# Finding the square that refutes an approximate density matrix: 6 electrons in 5 orbitals of fulminic acid with its C–N–O angle at 80°

Fulminic acid (CHNO, SMILES C#[N+][O-]), with its C–N–O angle set to 80°. Bond lengths in Å: C–N 1.15. We keep 6 electrons in 5 delocalized RHF/6-31G* orbitals, named by their main parts, and freeze the other 16. Filled in the mean field: 1 = π(C–N) + p(O), 2 = sp(N), 3 = π(C–N) − p(O). Empty: 4 = π*(C–N), 5 = sp(C) − sp(O).

H = Σ h_pq E_pq + ½ Σ (pq|rs) (E_pq E_rs − δ_qr E_ps), where E_pq = a†_p↑ a_q↑ + a†_p↓ a_q↓. It is defined by these rounded integrals, in millihartree, with h_pq = h_qp and (pq|rs) = (qp|rs) = (rs|pq). Any others are zero.
h11 = −2967, h22 = −3026, h33 = −2450, h44 = −2403, h55 = −2184, h13 = 10, h14 = 280, h25 = 29, h34 = 273
(11|11) = 544, (11|22) = 440, (11|33) = 497, (11|44) = 466, (11|55) = 474, (22|22) = 781, (22|33) = 380, (22|44) = 529, (22|55) = 340, (33|33) = 490, (33|44) = 442, (33|55) = 479, (44|44) = 554, (44|55) = 451, (55|55) = 607
(12|12) = 20, (13|13) = 148, (14|14) = 89, (15|15) = 15, (23|23) = 12, (24|24) = 57, (25|25) = 4, (34|34) = 89, (35|35) = 19, (45|45) = 16
(11|13) = −64, (11|14) = −23, (11|25) = −9, (11|34) = −58, (22|13) = 60, (22|14) = −139, (22|25) = 5, (22|34) = −99, (33|13) = −52, (33|14) = 18, (33|25) = −9, (33|34) = −16, (44|13) = 75, (44|14) = −61, (44|25) = −9, (44|34) = −15, (55|13) = −21, (55|14) = 52, (55|25) = −18, (55|34) = 34
(12|15) = −1, (12|23) = 14, (12|24) = −32, (12|35) = −2, (12|45) = 1, (13|14) = −35, (13|25) = −4, (13|34) = 47, (14|25) = −4, (14|34) = 63, (15|23) = −2, (15|45) = 11, (23|24) = −23, (23|35) = −1, (24|35) = −2, (24|45) = −6, (25|34) = −5, (35|45) = 10

Proved bounds are rounded outwards. Means, estimates and other approximate numbers below are rounded one at a time, so a list of them can miss its exact total in the last digit, and one that shows as zero may just be small.

Several common approximations to the lowest energy E of 6 electrons aren't the energy of any state, so they can fall below E. When one does, its one- and two-electron density matrices must give a negative mean to some operator that is really nonnegative. The aim is to find a simple one, a square |A|² = A†A, since the same squares are what a rigorous lower bound would need.

## A trial state

H is small enough to diagonalize numerically, so we use the ground state and its energy to choose a short trial state, allowing up to six configurations and 20 determinants in all. For an upper bound, mix these configurations, where |↑2↓20⟩ means a†_1↑ a†_2↑ a†_2↓ a†_3↓ a†_4↑ a†_4↓ acting on the vacuum, and so on:
φ1 = |22200⟩
φ2 = |22020⟩
φ3 = |↑2↓20⟩ − |↓2↑20⟩
φ4 = |02220⟩
φ5 = |20220⟩
φ6 = |22002⟩
The determinant |22200⟩ has the energy −2·2967 − 2·3026 − 2·2450 + 544 + 781 + 490 + 4·440 + 4·497 + 4·380 − 2·20 − 2·148 − 2·12 = −10163. By the Slater–Condon rules, the lower triangle of ⟨φi|H + 10163|φj⟩ is
φ1: 0
φ2: 89, 658
φ3: −126, 278, 2232
φ4: 89, 148, 302, 1318
φ5: 57, 12, −28, 20, 1079
φ6: 19, 16, 0, 0, 0, 679
Take ψ = 100 φ1 − 15 φ2 + 8 φ3 − 7 φ4 − 5 φ5 − 2 φ6. Then ⟨ψ|H + 10163|ψ⟩ = −335693 and ⟨ψ|ψ⟩ = 10431, so E ≤ −10163 − 335693/10431 ≤ −10195.1.

## Three approximations

For each excited configuration φk, let v be its matrix element with φ1, d its diagonal element in the matrix above, and s = ⟨φk|φk⟩. Second-order (Epstein–Nesbet) perturbation theory gives it the amplitude −v/d and lowers the energy by v²/d. Treating the excitations as independent solves each 2 × 2 problem with φ1 exactly, which lowers the energy by √((d/2s)² + v²/s) − d/2s. The coupled electron pair approximation CEPA(0) keeps the couplings between the excitations, and solves Σ_l K_kl t_l = −v_k, with K the excited configurations' block of the matrix above. Each excitation then lowers the energy by −v t. We confine all three methods to these configurations, which we picked from the single and double excitations of φ1 in the ground state.

| configuration | v | d | s | second order | independent | CEPA(0) t | −v t |
| --- | --- | --- | --- | --- | --- | --- | --- |
| φ2 | 89 | 658 | 1 | 12.04 | 11.83 | −0.1539 | 13.70 |
| φ3 | −126 | 2232 | 2 | 7.11 | 7.07 | 0.08434 | 10.63 |
| φ4 | 89 | 1318 | 1 | 6.01 | 5.98 | −0.06884 | 6.13 |
| φ5 | 57 | 1079 | 1 | 3.01 | 3.00 | −0.04765 | 2.72 |
| φ6 | 19 | 679 | 1 | 0.53 | 0.53 | −0.024 | 0.46 |

The energies are about −10191.7 from second-order perturbation theory, −10191.4 from independent excitations and −10196.6 from CEPA(0). Diagonalizing gives E ≈ −10195.7 (computed, not proved), so one of them is too low. Consider CEPA(0).

## Its density matrices

The linear equations make ⟨u|H − E₁|u⟩ stationary, for u = φ1 + Σ t φ and E₁ the energy of φ1, and its value is then Σ v t. So the method's energy is Σ w ⟨u|H|u⟩ for these unnormalized vectors u and weights w, with the amplitudes rounded:
u1 = φ1 − 0.154 φ2 + 0.084 φ3 − 0.069 φ4 − 0.048 φ5 − 0.024 φ6, with w = 1
u2 = φ1, with w = −0.045469
The last weight makes Σ w ⟨u|u⟩ = 1. With these rounded amplitudes, taking the means of all one- and two-electron operators by the same rule gives the energy −10196.6 and the occupations (1.976, 1.995, 1.937, 0.090, 0.001), after rounding. Only φ1 has a negative weight. So a square can be negative only if it is smaller on u1 than on φ1, for their lengths.

## The search

Let P_pp = a_p↓ a_p↑ and P_pq = a_q↓ a_p↑ + a_p↓ a_q↑ remove singlet pairs, let R_pq = (√2 a_q↑ a_p↑, a_q↓ a_p↑ + a_q↑ a_p↓, √2 a_q↓ a_p↓) remove a triplet pair, and let S_pq = ½ a_p† σ a_q, with σ the Pauli matrices. Write P12 for P_pq with p = 1 and q = 2, and so on, and sum a vector's square over its components. Squares of the P and R make up the D condition, those of their adjoints the Q condition, and those of the E and S the G condition. In each of the six types P, R, P†, R†, E and S, start from an operator A that annihilates φ1, and an operator B that takes φ1, or another configuration, to the same place as A takes an excited configuration. The mean of |A + cB|² is least at c = −⟨A†B⟩/⟨B†B⟩, where it is ⟨A†A⟩ − ⟨A†B⟩²/⟨B†B⟩. To find such pairs, compute these means for every A that annihilates φ1 and every B of its type that doesn't, apart from the E_pp and S_pp.

Of the 22 pairs with |⟨A†B⟩| > 0.02 and ⟨B†B⟩ > 0.1, the table has the eight with the largest ⟨A†B⟩²/⟨B†B⟩, taking at most two of each type.

| A | B | ⟨A†A⟩ | ⟨A†B⟩ | ⟨B†B⟩ | least mean |
| --- | --- | --- | --- | --- | --- |
| P44 | P13 | 0.0449 | −0.1680 | 1.9419 | 0.0304 |
| P44 | P33 | 0.0449 | −0.1540 | 0.9616 | 0.0202 |
| P13† | P44† | 0.02822 | −0.16800 | 0.95511 | −0.0013 |
| P33† | P44† | 0.0243 | −0.1540 | 0.9551 | −0.0005 |
| E14 | E43 | 0.0236 | −0.1680 | 1.9091 | 0.0088 |
| E34 | E43 | 0.061544 | −0.308000 | 1.909062 | 0.0119 |
| S14 | S43 | 0.0177 | 0.1260 | 1.4318 | 0.0066 |
| S34 | S43 | 0.0462 | 0.2310 | 1.4318 | 0.0089 |

An operator can take part in several excitations, and then it needs a partner for each. So in each type, take up to ten operators from the leading pairs, and try every set of two to four of them that has an A and a B and is connected by means above 0.02 in size. The best set is the one whose matrix of means ⟨X†Y⟩ has the lowest eigenvalue, after a penalty for each extra operator. Of the 61 sets tried, here is the best in each type, unless it has only two operators, with the lower triangle of its matrix of means.

For adding a singlet pair:
P33†: 0.0243
P13†: 0.0259, 0.0282
P44†: −0.1540, −0.1680, 0.9551
Before rounding, its lowest eigenvalue is about −0.0021.

For moving an electron:
E14: 0.0236
E34: 0.0375, 0.0615
E41: −0.1380, −0.1680, 1.9102
E43: −0.1680, −0.3080, 0.0000, 1.9091
Before rounding, its lowest eigenvalue is about −0.0038.

For moving an electron with a spin matrix:
S14: 0.0177
S34: 0.0281, 0.0462
S41: 0.1035, 0.1260, 1.4327
S43: 0.1260, 0.2310, 0.0000, 1.4318
Before rounding, its lowest eigenvalue is about −0.0029.

## A negative square

Among the best sets of each type, the most negative eigenvalue is about −0.0038, and comes from moving an electron. Rounding its eigenvector gives the square
|0.61 E14 + E34 + 0.13 E41 + 0.21 E43|²
Its matrix elements ⟨u|·|u⟩ in u1 and u2 are about 0.00010 and 0.12200. With their weights these add up to about −0.00545, and exact arithmetic confirms that the sum is negative. In ψ, which is a real state, the same square has the mean 0.00036.

## Result

So it is proved that no state, pure or mixed, has these density matrices: they break the G condition. The lowest eigenvalues of the whole D, Q and G matrices, in these operators, are about −0.0016, −0.0026 and −0.0038. Imposing all three conditions and minimizing gives a lower bound of about −10195.9 (computed, not proved), which rules out the approximate energy too, by 0.7.

# The same method for 6 electrons in 5 orbitals of fulminic acid with its C–N–O angle at 120°

Fulminic acid (CHNO, SMILES C#[N+][O-]), with its C–N–O angle set to 120°. It lies in the xy plane. Bond lengths in Å: C–N 1.15; N–O 1.18. We keep 6 electrons in 5 delocalized RHF/6-31G* orbitals, named by their main parts, and freeze the other 16. Filled in the mean field: 1 = πz(C–N) + πz(N–O), 2 = p(C) − sp(N), 3 = πz(C–N) − πz(N–O). Empty: 4 = π*(C–N), 5 = πz*(C–N–O).

H = Σ h_pq E_pq + ½ Σ (pq|rs) (E_pq E_rs − δ_qr E_ps), where E_pq = a†_p↑ a_q↑ + a†_p↓ a_q↓. It is defined by these rounded integrals, in millihartree, with h_pq = h_qp and (pq|rs) = (qp|rs) = (rs|pq). Any others are zero.
h11 = −2846, h22 = −2929, h33 = −2318, h44 = −2246, h55 = −2373, h13 = −9, h15 = 319, h24 = 181, h35 = 109
(11|11) = 504, (11|22) = 479, (11|33) = 439, (11|44) = 403, (11|55) = 503, (22|22) = 641, (22|33) = 371, (22|44) = 474, (22|55) = 515, (33|33) = 467, (33|44) = 387, (33|55) = 431, (44|44) = 557, (44|55) = 447, (55|55) = 537
(12|12) = 22, (13|13) = 130, (14|14) = 9, (15|15) = 120, (23|23) = 6, (24|24) = 110, (25|25) = 32, (34|34) = 12, (35|35) = 109, (45|45) = 16
(11|13) = −21, (11|15) = −65, (11|24) = −46, (11|35) = −44, (22|13) = 41, (22|15) = −123, (22|24) = −112, (22|35) = −6, (33|13) = −44, (33|15) = 39, (33|24) = 12, (33|35) = −36, (44|13) = 89, (44|15) = −15, (44|24) = 37, (44|35) = 76, (55|13) = 16, (55|15) = −81, (55|24) = −51, (55|35) = −14
(12|14) = −4, (12|23) = 7, (12|25) = −20, (12|34) = 3, (12|45) = 14, (13|15) = −26, (13|24) = 28, (13|35) = 106, (14|23) = 2, (14|25) = 11, (14|34) = 8, (14|45) = 2, (15|24) = 74, (15|35) = 12, (23|34) = 5, (23|45) = 6, (24|35) = 49, (25|34) = 5, (25|45) = −9, (34|45) = 9

Several common approximations to the lowest energy E of 6 electrons aren't the energy of any state, so they can fall below E.

## A trial state

H is small enough to diagonalize numerically, so we use the ground state and its energy to choose a short trial state, allowing up to six configurations and 20 determinants in all. For an upper bound, mix these configurations, where |↑↓2↑↓⟩ means a†_1↑ a†_2↓ a†_3↑ a†_3↓ a†_4↑ a†_5↓ acting on the vacuum, and so on:
φ1 = |22200⟩
φ2 = |22002⟩
φ3 = |↑↑2↓↓⟩ − 2|↑↓2↑↓⟩ + |↑↓2↓↑⟩ + |↓↑2↑↓⟩ − 2|↓↑2↓↑⟩ + |↓↓2↑↑⟩
φ4 = |20220⟩
φ5 = |02202⟩
φ6 = |2↑↑↓↓⟩ + |2↑↓↑↓⟩ − 2|2↑↓↓↑⟩ − 2|2↓↑↑↓⟩ + |2↓↑↓↑⟩ + |2↓↓↑↑⟩
The determinant |22200⟩ has the energy −2·2846 − 2·2929 − 2·2318 + 504 + 641 + 467 + 4·479 + 4·439 + 4·371 − 2·22 − 2·130 − 2·6 = −9734. By the Slater–Condon rules, the lower triangle of ⟨φi|H + 9734|φj⟩ is
φ1: 0
φ2: 109, 760
φ3: 444, 0, 13008
φ4: 110, 0, 360, 1056
φ5: 120, 130, 360, 0, 1113
φ6: −294, −258, 522, −258, 0, 8982
Take ψ = 100 φ1 − 11 φ2 − 3 φ3 − 8 φ4 − 8 φ5 + 3 φ6. Then ⟨ψ|H + 9734|ψ⟩ = −544458 and ⟨ψ|ψ⟩ = 10465, so E ≤ −9734 − 544458/10465 ≤ −9786.0.

## Three approximations

| configuration | v | d | s | second order | independent | CEPA(0) t | −v t |
| --- | --- | --- | --- | --- | --- | --- | --- |
| φ2 | 109 | 760 | 1 | 15.63 | 15.32 | −0.11935 | 13.01 |
| φ3 | 444 | 13008 | 12 | 15.15 | 14.95 | −0.030554 | 13.57 |
| φ4 | 110 | 1056 | 1 | 11.46 | 11.34 | −0.08677 | 9.54 |
| φ5 | 120 | 1113 | 1 | 12.94 | 12.79 | −0.084 | 10.08 |
| φ6 | −294 | 8982 | 12 | 9.62 | 9.50 | 0.028587 | 8.40 |

The energies are about −9798.8 from second-order perturbation theory, −9797.9 from independent excitations and −9788.6 from CEPA(0). Diagonalizing gives E ≈ −9797.3 (computed, not proved), so two of them are too low. Consider independent excitations.

## Its density matrices

For u = φ1 + t φk, and E₁ the energy of φ1, ⟨u|H − E₁|u⟩ is 2tv + t²d. Dividing by ⟨u|u⟩ and minimizing solves the 2 × 2 problem. So the method's energy is Σ w ⟨u|H|u⟩ for these unnormalized vectors u and weights w, with the amplitudes rounded:
u1 = φ1 − 0.141 φ2, with w = 1/1.019881
u2 = φ1 − 0.034 φ3, with w = 1/1.013872
u3 = φ1 − 0.103 φ4, with w = 1/1.010609
u4 = φ1 − 0.107 φ5, with w = 1/1.011449
u5 = φ1 + 0.032 φ6, with w = 1/1.012288
u6 = φ1, with w = −4
With these rounded amplitudes, taking the means of all one- and two-electron operators by the same rule gives the energy −9797.9 and the occupations (1.964, 1.953, 1.949, 0.047, 0.087), after rounding. Only φ1 has a negative weight. So a square can be negative only if it is smaller on the other vectors, taken together, than on φ1, for their lengths.

## The search

Of the 32 pairs with |⟨A†B⟩| > 0.02 and ⟨B†B⟩ > 0.1, the table has the eight with the largest ⟨A†B⟩²/⟨B†B⟩, taking at most two of each type.

| A | B | ⟨A†A⟩ | ⟨A†B⟩ | ⟨B†B⟩ | least mean |
| --- | --- | --- | --- | --- | --- |
| P45 | P12 | 0.0387 | −0.2012 | 1.9374 | 0.0178 |
| P55 | P33 | 0.03081 | −0.13825 | 0.96837 | 0.0111 |
| P12† | P45† | 0.02052 | −0.20121 | 1.90447 | −0.0007 |
| P33† | P55† | 0.0195 | −0.1383 | 0.9434 | −0.0008 |
| E15 | E51 | 0.04316 | −0.21158 | 1.91939 | 0.0198 |
| E35 | E53 | 0.057195 | −0.276503 | 1.918623 | 0.0173 |
| S15 | S51 | 0.0187 | 0.1587 | 1.4259 | 0.0010 |
| S35 | S53 | 0.03076 | 0.20738 | 1.42683 | 0.0006 |

Of the 76 sets tried, here is the best in each type, unless it has only two operators, with the lower triangle of its matrix of means.

For removing a singlet pair:
P45: 0.0387
P12: −0.2012, 1.9374
P23: −0.1897, 0.0000, 1.9203
Before rounding, its lowest eigenvalue is about −0.0009.

For removing a triplet pair:
R45: 0.0129
R12: 0.2012, 5.7574
R23: −0.1897, 0.0000, 5.7122
Before rounding, its lowest eigenvalue is about −0.0004.

For adding a singlet pair:
P12†: 0.0205
P23†: 0.0000, 0.0182
P45†: −0.2012, −0.1897, 1.9045
Before rounding, its lowest eigenvalue is about −0.0203.

For adding a triplet pair:
R12†: 0.0068
R23†: 0.0000, 0.0061
R45†: 0.2012, −0.1897, 5.6101
Before rounding, its lowest eigenvalue is about −0.0071.

For moving an electron:
E24: 0.0597
E35: 0.0000, 0.0572
E42: −0.2038, −0.1897, 1.9661
E53: −0.1897, −0.2765, 0.0000, 1.9186
Before rounding, its lowest eigenvalue is about −0.0369.

For moving an electron with a spin matrix:
S24: 0.0190
S35: 0.0000, 0.0308
S42: 0.1529, 0.0474, 1.4487
S53: 0.0474, 0.2074, 0.0000, 1.4268
Before rounding, its lowest eigenvalue is about −0.0115.

## A negative square

Among the best sets of each type, the most negative eigenvalue is about −0.0369, and comes from moving an electron. Rounding its eigenvector gives the square
|0.8 E24 + E35 + 0.18 E42 + 0.22 E53|²
Its matrix elements ⟨u|·|u⟩ in u1, u2, u3, u4, u5 and u6 are about 0.07857, 0.17626, 0.11688, 0.16234, 0.05661 and 0.16160. With their weights these add up to about −0.06343, and exact arithmetic confirms that the sum is negative. In ψ, which is a real state, the same square has the mean 0.02054.

## Result

So it is proved that no state, pure or mixed, has these density matrices: they break the G condition. The lowest eigenvalues of the whole D, Q and G matrices, in these operators, are about −0.0009, −0.0203 and −0.0706. Imposing all three conditions and minimizing gives a lower bound of about −9802.0 (computed, not proved), which is 4.1 below the approximate energy. So these squares rule out the method's density matrices, but this bound doesn't rule out its energy.

# The same method for 6 electrons in 5 orbitals of fulminic acid with its C–N–O angle at 180°

Fulminic acid (CHNO, SMILES C#[N+][O-]), with its C–N–O angle set to 180°. It lies in the xy plane. Bond lengths in Å: C–N 1.15; N–O 1.18. We keep 6 electrons in 5 delocalized RHF/6-31G* orbitals, named by their main parts, and freeze the other 16. Filled in the mean field: 1 = πz(C–N) + pz(O), 2 = π(C–N), 3 = πz(C–N) − pz(O). Empty: 4 = π*(C–N–O), 5 = πz*(C–N–O).

H = Σ h_pq E_pq + ½ Σ (pq|rs) (E_pq E_rs − δ_qr E_ps), where E_pq = a†_p↑ a_q↑ + a†_p↓ a_q↓. It is defined by these rounded integrals, in millihartree, with h_pq = h_qp and (pq|rs) = (qp|rs) = (rs|pq). Any others are zero.
h11 = −2827, h22 = −2740, h33 = −2381, h44 = −2309, h55 = −2269, h13 = −88, h15 = 268, h24 = 276, h35 = 130
(11|11) = 521, (11|22) = 437, (11|33) = 453, (11|44) = 446, (11|55) = 475, (22|22) = 547, (22|33) = 384, (22|44) = 516, (22|55) = 480, (33|33) = 462, (33|44) = 405, (33|55) = 429, (44|44) = 523, (44|55) = 485, (55|55) = 523
(12|12) = 14, (13|13) = 146, (14|14) = 11, (15|15) = 105, (23|23) = 10, (24|24) = 143, (25|25) = 14, (34|34) = 9, (35|35) = 117, (45|45) = 19
(11|13) = −27, (11|15) = −71, (11|24) = −93, (11|35) = −82, (22|13) = 88, (22|15) = −70, (22|24) = −49, (22|35) = 19, (33|13) = −51, (33|15) = 16, (33|24) = −22, (33|35) = −47, (44|13) = 51, (44|15) = −53, (44|24) = −42, (44|35) = 4, (55|13) = 61, (55|15) = −60, (55|24) = −39, (55|35) = 7
(12|14) = −7, (12|23) = 10, (12|25) = −5, (12|45) = 14, (13|15) = −45, (13|24) = 23, (13|35) = 94, (14|23) = −1, (14|25) = 11, (14|34) = 4, (14|45) = −4, (15|24) = 81, (15|35) = 34, (23|25) = 2, (23|34) = 4, (23|45) = 11, (24|35) = 82, (25|34) = 9, (25|45) = −2, (34|45) = 2

Several common approximations to the lowest energy E of 6 electrons aren't the energy of any state, so they can fall below E.

## A trial state

H is small enough to diagonalize numerically, so we use the ground state and its energy to choose a short trial state, allowing up to six configurations and 20 determinants in all. For an upper bound, mix these configurations, where |2↑↓↑↓⟩ means a†_1↑ a†_1↓ a†_2↑ a†_3↓ a†_4↑ a†_5↓ acting on the vacuum, and so on:
φ1 = |22200⟩
φ2 = |2↑↑↓↓⟩ + |2↑↓↑↓⟩ − 2|2↑↓↓↑⟩ − 2|2↓↑↑↓⟩ + |2↓↑↓↑⟩ + |2↓↓↑↑⟩
φ3 = |20220⟩
φ4 = |↑↑2↓↓⟩ − 2|↑↓2↑↓⟩ + |↑↓2↓↑⟩ + |↓↑2↑↓⟩ − 2|↓↑2↓↑⟩ + |↓↓2↑↑⟩
φ5 = |22002⟩
φ6 = |02202⟩
The determinant |22200⟩ has the energy −2·2827 − 2·2740 − 2·2381 + 521 + 547 + 462 + 4·437 + 4·453 + 4·384 − 2·14 − 2·146 − 2·10 = −9610. By the Slater–Condon rules, the lower triangle of ⟨φi|H + 9610|φj⟩ is
φ1: 0
φ2: −492, 11334
φ3: 143, −426, 966
φ4: 486, −384, 402, 14154
φ5: 117, −426, 0, 0, 831
φ6: 105, 0, 0, 402, 146, 1252
Take ψ = 200 φ1 + 6 φ2 − 23 φ3 − 5 φ4 − 21 φ5 − 12 φ6. Then ⟨ψ|H + 9610|ψ⟩ = −2673301 and ⟨ψ|ψ⟩ = 41846, so E ≤ −9610 − 2673301/41846 ≤ −9673.8.

## Three approximations

| configuration | v | d | s | second order | independent | CEPA(0) t | −v t |
| --- | --- | --- | --- | --- | --- | --- | --- |
| φ2 | −492 | 11334 | 12 | 21.36 | 20.90 | 0.03365 | 16.56 |
| φ3 | 143 | 966 | 1 | 21.17 | 20.72 | −0.12145 | 17.37 |
| φ4 | 486 | 14154 | 12 | 16.69 | 16.46 | −0.028223 | 13.72 |
| φ5 | 117 | 831 | 1 | 16.47 | 16.16 | −0.1127 | 13.19 |
| φ6 | 105 | 1252 | 1 | 8.81 | 8.74 | −0.06166 | 6.47 |

The energies are about −9694.5 from second-order perturbation theory, −9693.0 from independent excitations and −9677.3 from CEPA(0). Diagonalizing gives E ≈ −9680.9 (computed, not proved), so two of them are too low. Consider independent excitations.

## Its density matrices

For u = φ1 + t φk, and E₁ the energy of φ1, ⟨u|H − E₁|u⟩ is 2tv + t²d. Dividing by ⟨u|u⟩ and minimizing solves the 2 × 2 problem. So the method's energy is Σ w ⟨u|H|u⟩ for these unnormalized vectors u and weights w, with the amplitudes rounded:
u1 = φ1 + 0.042 φ2, with w = 1/1.021168
u2 = φ1 − 0.145 φ3, with w = 1/1.021025
u3 = φ1 − 0.034 φ4, with w = 1/1.013872
u4 = φ1 − 0.138 φ5, with w = 1/1.019044
u5 = φ1 − 0.083 φ6, with w = 1/1.006889
u6 = φ1, with w = −4
With these rounded amplitudes, taking the means of all one- and two-electron operators by the same rule gives the energy −9693.0 and the occupations (1.973, 1.924, 1.942, 0.076, 0.085), after rounding. Only φ1 has a negative weight. So a square can be negative only if it is smaller on the other vectors, taken together, than on φ1, for their lengths.

## The search

Of the 32 pairs with |⟨A†B⟩| > 0.02 and ⟨B†B⟩ > 0.1, the table has the eight with the largest ⟨A†B⟩²/⟨B†B⟩, taking at most two of each type.

| A | B | ⟨A†A⟩ | ⟨A†B⟩ | ⟨B†B⟩ | least mean |
| --- | --- | --- | --- | --- | --- |
| P44 | P22 | 0.0206 | −0.1420 | 0.9450 | −0.0007 |
| P45 | P23 | 0.0516 | −0.2468 | 1.8974 | 0.0195 |
| P12† | P45† | 0.0205 | −0.2012 | 1.8906 | −0.0009 |
| P23† | P45† | 0.0311 | −0.2468 | 1.8906 | −0.0011 |
| E24 | E42 | 0.0928 | −0.2840 | 1.9416 | 0.0513 |
| E35 | E53 | 0.0685 | −0.2708 | 1.9249 | 0.0304 |
| S24 | S42 | 0.0352 | 0.2130 | 1.4218 | 0.0033 |
| S35 | S53 | 0.0306 | 0.2031 | 1.4229 | 0.0016 |

Of the 76 sets tried, here is the best in each type, unless it has only two operators, with the lower triangle of its matrix of means.

For removing a singlet pair:
P45: 0.0516
P12: −0.2012, 1.9176
P23: −0.2468, 0.0000, 1.8974
Before rounding, its lowest eigenvalue is about −0.0015.

For removing a triplet pair:
R45: 0.0172
R12: 0.2012, 5.6980
R23: −0.2468, 0.0000, 5.6093
Before rounding, its lowest eigenvalue is about −0.0008.

For adding a singlet pair:
P12†: 0.0205
P23†: 0.0000, 0.0311
P45†: −0.2012, −0.2468, 1.8906
Before rounding, its lowest eigenvalue is about −0.0265.

For adding a triplet pair:
R12†: 0.0068
R23†: 0.0000, 0.0104
R45†: 0.2012, −0.2468, 5.5340
Before rounding, its lowest eigenvalue is about −0.0095.

For moving an electron:
E24: 0.0928
E35: 0.0000, 0.0685
E42: −0.2840, −0.2468, 1.9416
E53: −0.2468, −0.2708, 0.0000, 1.9249
Before rounding, its lowest eigenvalue is about −0.0581.

For moving an electron with a spin matrix:
S24: 0.0352
S35: 0.0000, 0.0306
S42: 0.2130, 0.0617, 1.4218
S53: 0.0617, 0.2031, 0.0000, 1.4229
Before rounding, its lowest eigenvalue is about −0.0177.

## A negative square

Among the best sets of each type, the most negative eigenvalue is about −0.0581, and comes from moving an electron. Rounding its eigenvector gives the square
|0.86 E24 + E35 + 0.25 E42 + 0.24 E53|²
Its matrix elements ⟨u|·|u⟩ in u1, u2, u3, u4, u5 and u6 are about 0.069224, 0.149022, 0.257689, 0.148189, 0.241061 and 0.240200. With their weights these add up to about −0.10806, and exact arithmetic confirms that the sum is negative. In ψ, which is a real state, the same square has the mean 0.03212.

## Result

So it is proved that no state, pure or mixed, has these density matrices: they break the G condition. The lowest eigenvalues of the whole D, Q and G matrices, in these operators, are about −0.0015, −0.0265 and −0.0913. Imposing all three conditions and minimizing gives a lower bound of about −9684.0 (computed, not proved), which rules out the approximate energy too, by 9.0.